Counting the levels of NC¹²⁺ under −4.5 at R = 4

An electron in ℝ³ has H = −½Δ − 7/r_A − 6/r_B in atomic units, with A and B fixed 4 apart. How many states, not counting spin, lie below E = −4.5?

Intervals for energies are rounded outwards (lower ends down, upper ends up). The percentage comes from the printed numbers.

The united atom, of charge 13, has n < 13/3 there, or 1 + 4 + 9 + 16 = 30 states. Separate atoms, each shifted by the other charge over R, have 1 + 4 = 5 on A under −3 and 1 + 4 = 5 on B under −11/4. The classical phase space holds 13.9. None of this is a proof.

With ξ = (r_A+r_B)/4, η = (r_B−r_A)/4 and axial angular momentum ±m, 2r_Ar_B(H + 4.5) splits into
X = −∂(ξ²−1)∂ + m²/(ξ²−1) + 36(ξ²−1) − 52ξ and Y = −∂(1−η²)∂ + m²/(1−η²) + 36(1−η²) − 4η.
Its positive prefactor keeps the number of negative directions, so each pair of eigenvalues with αᵢ + βⱼ < 0 is one level under −4.5, whose united-atom name has l = j+m and n = i+l+1. On Laguerre and Legendre series X and Y are diagonal plus squares. Dropping all squares gives αᵢ ≥ 12(2i+m+1) − m²/4 − 598/9 and βⱼ ≥ l(l+1) − 4. Keeping the squares among the first N and L coefficients raises these floors, and setting the other coefficients to zero gives ceilings. That brackets the number of levels at each m:
N | L | m=0 | m=1 | m≥2 | states | time
0 | 0 | 0–17 | 0–10 | 0–7 | 0–51 | 1 ms
2 | 3 | 5–14 | 2–7 | 0–3 | 9–34 | 4 ms
3 | 5 | 7–10 | 2–4 | 0–1 | 11–20 | 5 ms
4 | 7 | 7 | 3 | 0 | 13 | 5 ms

Here are the eigenvalues, each certified to a unit in its last place, and the last β with which each α has a negative sum. All of them grow with m, so the first empty m ends the list.
m = 0: α = −43.9, −24.3, −0.3, …; β = 7.3, 14.6, 27.3, 32.5, 40.6, 49.3, …. −43.9 pairs up to 40.6 (1sσ to 5gσ); −24.3 pairs up to 14.6 (2sσ, 3pσ).
m = 1: α = −35.4, −13.3, …; β = 18.5, 24.9, 35.0, 40.5, …. −35.4 pairs up to 35.0 (2pπ to 4fπ).
m = 2: α = −26.6, …; β = 29.6, …. No sum is negative.
That makes exactly 7 + 2×(3) = 13 states.

Compared with the united atom, 5gσ has sunk below −4.5 while 3sσ, 3pπ, 3dδ, 4sσ, 4pσ, 4pπ, 4dσ, 4dπ, 4dδ, 4fδ and 4fφ have risen above −4.5. The last level in is 4fπ, in [−4.538, −4.537], and the first out is 4dσ, in [−4.208, −4.207]. Phase space was 6.9% too high.

At R = 2, X's last terms become 9(ξ²−1) − 26ξ, and Y's 9(1−η²) − 2η.
m = 0: α = −24.78, −16.37, −3.88, 11.60, …; β = 3.27, 6.42, 11.14, 16.67, 24.61, 34.57, …. −24.78 pairs up to 24.61 (1sσ to 5gσ); −16.37 pairs up to 11.14 (2sσ to 4dσ); −3.88 pairs up to 3.27 (3sσ).
m = 1: α = −22.21, −11.14, 3.04, …; β = 8.23, 11.20, 17.01, 24.80, …. −22.21 pairs up to 17.01 (2pπ to 4fπ); −11.14 pairs up to 8.23 (3pπ).
m = 2: α = −19.1, −6.0, …; β = 13.4, 17.9, 25.4, …. −19.1 pairs up to 17.9 (3dδ, 4fδ).
m = 3: α = −15.6, …; β = 19.8, …. No sum is negative.
That makes exactly 9 + 2×(4 + 2) = 21 states. From R = 4, the list gains 3dδ, 3pπ, 3sσ, 4fδ and 4dσ.

At R = 8, X's last terms become 144(ξ²−1) − 104ξ, and Y's 144(1−η²) − 8η.
m = 0: α = −83.6, −40.2, 7.5, …; β = 15.3, 30.6, 59.7, 73.5, 99.1, …. −83.6 pairs up to 73.5 (1sσ to 4fσ); −40.2 pairs up to 30.6 (2sσ, 3pσ).
m = 1: α = −63.0, −17.4, …; β = 38.6, 53.2, 80.7, …. −63.0 pairs up to 53.2 (2pπ, 3dπ).
m = 2: α = −42.3, …; β = 61.9, …. No sum is negative.
That makes exactly 6 + 2×(2) = 10 states. From R = 4, the list loses 4fπ and 5gσ.